The lowest ³S level of He, with all forces screened at κ = 0.15

Two electrons move in continuous space around a fixed nucleus of charge 2. In atomic units,
H = p₁²/2 + p₂²/2 − 2exp(−0.15r₁)/r₁ − 2exp(−0.15r₂)/r₂ + exp(−0.15r₁₂)/r₁₂.
The ³S sector has L = 0, even parity and antisymmetry in the positions of 1 and 2. Its continuum starts at E∞, the screened 1s energy of He⁺. Enclose its lowest level E₁, relative to the binding energy B₁ = E∞ − E₁, taking the bound on E₂ from a homotopy.

Bounds and the final range are rounded outwards (lower ends down, upper ends up), but Ritz values along the path to the nearest. Gaps, shortfalls and margins come from the printed numbers, unless stated otherwise.

The start. Dropping exp(−0.15r₁₂)/r₁₂ leaves H(0), two electrons in −2exp(−0.15r)/r. Counting nodes in interval arithmetic gives −1.71610760646 ≤ E∞ ≤ −1.71610760640. Every other orbital lies above −0.26, and twice that exceeds E∞, so below E∞ one electron stays in 1s. Screening raises a level by between 0 and 0.3:
orbital | Coulomb | screened ≥ | Coulomb + 0.3
2s | −0.5000000 | −0.2583634 | −0.2000000
3s | −0.2222222 | −0.0371423 | 0.0777778
There is no 4s level below −0.002.
Adding E∞, the lowest ³S levels of H(0) are at least −1.97448 (1s2s), −1.75325 (1s3s) and −1.71811 (all the rest).

The homotopy. H(t) = H(0) + t exp(−0.15r₁₂)/r₁₂ increases with t, so a lower bound on a level holds for all later t. Each step picks a t at which level j is still under the known bound ρ on level j + 1, and bounds level j by Temple's inequality, Eⱼ ≥ ⟨H⟩ − σ²/(ρ − ⟨H⟩), for a function of 75 terms with variance σ². It starts from H(0)'s level 3, and rounds each bound down:
t | known | ⟨H(t)⟩ | σ² | new
0.835 | E₃ ≥ −1.71811 | −1.719099 | 9.34e-7 | E₂ ≥ −1.72005
So the index falls from 3 to 2, and that level's Ritz value at t = 1 is −1.71686.

The lowest Ritz values along the path, in the homotopy's space of 75 terms:
t | E₁ | E₂
0 | −1.97447 | −1.75325
0.25 | −1.91680 | −1.73899
0.5 | −1.86503 | −1.72818
0.75 | −1.81950 | −1.72082
1 | −1.78074 | −1.71686

Temple and Lehmann. Take the bound on E₂ as ρ = −1.72005. No level lies between E₁ and ρ, so (H − E₁)(H + 1.72005) ≥ 0. Any ψ with ⟨H⟩ < −1.72005 and variance σ² then gives E₁ ≥ ⟨H⟩ − σ²/(−1.72005 − ⟨H⟩). Temple's bound uses the lowest Rayleigh–Ritz function, and Lehmann's the function that maximizes the right-hand side, among
ψ = P(Ω) exp(−2r₁ − 0.65r₂) + P(Ω − 2) exp(−3r₁ − 3r₂) − (1 ↔ 2),
where each P(n) is any polynomial of degree n in r₁, r₂, r₁₂ (absent for n < 0). The table gives the Ritz upper bound, that function's variance, the two lower bounds, and the gap from Lehmann to Ritz.
Ω | terms | Ritz | σ² | Temple | Lehmann | gap/B₁ | seconds
0 | 1 | −1.644 | 0.497 | – | – | – | 0.01
1 | 4 | −1.7788 | 0.00225 | −1.818 | −1.798 | 0.30 | 0.02
2 | 10 | −1.7804 | 9.36e-4 | −1.796 | −1.7839 | 0.054 | 0.04
3 | 21 | −1.78072 | 1.17e-4 | −1.7827 | −1.78104 | 0.0050 | 0.1
4 | 38 | −1.780744 | 6.55e-6 | −1.78086 | −1.780804 | 9.3e-4 | 0.2
6 | 97 | −1.78074565 | 2.54e-7 | −1.7807499 | −1.7807474 | 2.7e-5 | 1
8 | 199 | −1.7807456636 | 2.66e-9 | −1.780745708 | −1.780745682 | 2.8e-7 | 6
Up to Ω = 0 the Ritz value exceeds −1.72005, so no lower bound is given. At Ω = 2, by the unrounded values, Lehmann gives up about 4.5e-4 in ⟨H⟩ to cut σ² from 9.36e-4 to 2.30e-4. Interval arithmetic certifies −1.780745682 ≤ E₁ ≤ −1.7807456636, and the upper bound gives the scale B₁ ≈ 0.06464.

A certificate of 8 terms:
ψ = (1 − 1.3r₂ − 0.11r₁₂ + 0.077r₁r₂ − 0.085r₁r₁₂ − 0.0033r₁²r₂ − 0.02r₂²r₁₂ + 0.011r₂r₁₂²) exp(−2r₁ − 0.65r₂) − (1 ↔ 2)
has ⟨H⟩ ≈ −1.78053 and σ² ≈ 2.79e-4. Subtracting 2.79e-4/0.06048 gives E₁ ≥ −1.7852, which is 0.069 B₁ short of the upper bound. Refitting without each term in turn, with unrounded coefficients, multiplies the shortfall by 16, 28, 3.6, 2.2, 2.3, 1.0, 2.0, 2.1.

Uncertified moments of three trial functions for E₁, where a cusp is the mean logarithmic slope of ψ at contact:
function | Ritz, Ω = 2 | Lehmann, Ω = 2 | Ritz, Ω = 8
⟨r₁⟩ = ⟨r₂⟩ | 2.718 | 2.616 | 2.777
⟨r₁₂⟩ | 4.771 | 4.573 | 4.887
⟨1/r₁₂⟩ | 0.2508 | 0.2603 | 0.2482
cusp in r₁ (Kato's value: −2) | −1.995 | −1.998 | −2.000

What the starting level buys:
start at t = 0 | steps in t | E₂ ≥ | margin over E₁'s upper bound, in B₁
E₂ ≥ −1.75325 | none | −1.75325 | 0.43
E₃ ≥ −1.71811 | 0.835 | −1.72005 | 0.94

What follows. One unit of energy is about 27.211 eV, and the approximate values come from the lower ends. The last 2 columns show how far each lower bound falls short of the best upper one, divided by that level's scale.
k | Bₖ | ≈ Bₖ in eV | H(0) | Lehmann
1 | 0.0646380571 to 0.0646380756 | 1.76 | 3.0 | 2.8e-7
The second ³S level is bound by at most 0.0040.